Quenched free energy of a disordered three-state Potts chain in fields

Each site of an infinite chain has one of three colours. A step adds a site, with weight u, v or w for its colour, times x if it repeats the last one. Steps are independently of type A with (x, u) = (4, 2) or B with (x, u) = (2, 6), with probabilities 3/4 and 1/4, and v = 2 and w = 1 throughout. Bound γ = lim ⟨ln Z⟩/N = −βf per step.

Bounds are rounded outwards (lower ones down, upper ones up), as are the least and greatest ratios below. Gaps come from the printed numbers.

The state is the last colour. From the old state (row) to the new (column), the transfer matrices are A = [8 2 1; 2 8 1; 2 2 4] and B = [12 2 1; 6 4 1; 6 2 2].

By Jensen, averaging Z itself bounds γ from above: (3/4)A + (1/4)B = [18 4 2; 6 14 2; 6 4 7]/2 has the characteristic polynomial 2λ³ − 39λ² + 216λ − 345 and top eigenvalue 11.2832, so γ ≤ 2.4234. Multiplying each type's matrix by some c > 0 only adds ⟨ln c⟩ to γ, but can improve this annealed bound (Morita). Annealing shifts the types' frequencies to 0.699 and 0.301, and c = (9, 7) counters that. It gives [150 34 17; 48 122 17; 48 34 61]/2, with eigenvalue 94.7686, and subtracting (3/4) ln 9 + (1/4) ln 7 leaves γ ≤ 2.4171. Such weights on runs of 2, 3 and 4 steps give 2.417008, 2.4169980 and 2.4169954. From below, ln Z is convex in the entries' logarithms, so each entry may be replaced by its geometric mean: [8.8535 2 1; 2.6321 6.7272 1; 2.6321 2 3.3636] has eigenvalue 10.9201, and γ ≥ 2.3906.

End the product of matrices with the column e = (3, 3, 2), which doesn't change γ. A step M after the k steps W multiplies Z by a weighted mean of the ratios of WMe's components to We's, whatever came earlier. So the mean logarithms of the least and greatest ratio bound γ.
k = 0: Ae = (32, 32, 20): 10 to 32/3; Be = (44, 32, 28): 32/3 to 44/3. So (3/4) ln 10 + (1/4) ln(32/3) ≤ γ ≤ (3/4) ln(32/3) + (1/4) ln(44/3), or 2.318 ≤ γ ≤ 2.447.
k = 1: AAe = (340, 340, 208): 52/5 to 85/8; ABe = (444, 372, 264): 93/8 to 111/8; BAe = (468, 340, 296): 74/7 to 117/11; BBe = (620, 420, 384): 105/8 to 155/11. So (9/16) ln(52/5) + (3/16) ln(93/8) + (3/16) ln(74/7) + (1/16) ln(105/8) ≤ γ ≤ (9/16) ln(85/8) + (3/16) ln(111/8) + (3/16) ln(117/11) + (1/16) ln(155/11), or 2.380 ≤ γ ≤ 2.432.
k = 2: AAAe = (3608, 3608, 2192): 137/13 to 902/85; AABe = (4560, 4128, 2688): 1032/85 to 228/17; ABAe = (4720, 3952, 2800): 350/33 to 10.631; ABBe = (6184, 4984, 3616): 1246/93 to 13.928; BAAe = (4968, 3608, 3136): 392/37 to 138/13; BABe = (6336, 4416, 3936): 1104/85 to 176/13; BBAe = (6592, 4464, 4080): 85/8 to 10.633; BBBe = (8664, 5784, 5328): 482/35 to 13.975. The unrounded ratios give 2.402 ≤ γ ≤ 2.424.
k = 3: AAAAe = (38272, 38272, 23200): 10.583 to 10.608; AAABe = (47424, 44832, 28128): 12.425 to 13.145; AABAe = (48464, 43856, 28544): 223/21 to 10.629; AABBe = (63056, 55856, 36800): 13.531 to 13.829; ABAAe = (50096, 41936, 29696): 10.605 to 10.614; ABABe = (63456, 51936, 37248): 13.141 to 13.445; ABBAe = (65744, 52976, 38432): 10.628 to 10.632; ABBBe = (86208, 68928, 50208): 13.829 to 13.941; BAAAe = (52704, 38272, 33248): 1039/98 to 244/23; BAABe = (65664, 46560, 40992): 12.904 to 304/23; BABAe = (67344, 46928, 41824): 10.626 to 10.629; BABBe = (87792, 60656, 54304): 13.735 to 13.857; BBAAe = (69968, 47376, 43296): 902/85 to 10.615; BBABe = (88800, 59616, 54720): 414/31 to 13.471; BBBAe = (92112, 61488, 56640): 10.630 to 202/19; BBBBe = (120864, 80448, 74208): 13.908 to 13.951. The unrounded ratios give 2.4106 ≤ γ ≤ 2.4203.

Gaps are relative to the plain annealed bound's excess over the last row's midpoint, 0.0064.
k | sequences | γ ≥ | γ ≤ | gap | time
3 | 16 | 2.4106 | 2.4203 | 152% | <0.01 s
4 | 32 | 2.4141 | 2.4186 | 70% | <0.01 s
5 | 64 | 2.4156 | 2.4178 | 34% | <0.01 s
6 | 128 | 2.41636 | 2.41736 | 16% | <0.01 s
7 | 256 | 2.41669 | 2.41717 | 7.5% | <0.01 s
8 | 512 | 2.41685 | 2.41708 | 3.6% | <0.01 s
10 | 2,048 | 2.416961 | 2.417014 | 0.83% | 0.01 s
12 | 8,192 | 2.416986 | 2.416999 | 0.20% | 0.04 s
14 | 32,768 | 2.4169926 | 2.4169955 | 0.045% | 0.2 s
16 | 131,072 | 2.41699399 | 2.41699466 | 0.010% | 0.6 s

The periodic chain AABA = [9896 4952 1960; 8312 5096 1816; 5600 3104 1216] grows at 2.4123 per step, below γ. Long pure stretches, with eigenvalues 7 + √13 and 13.9439, give 2.4298, above γ.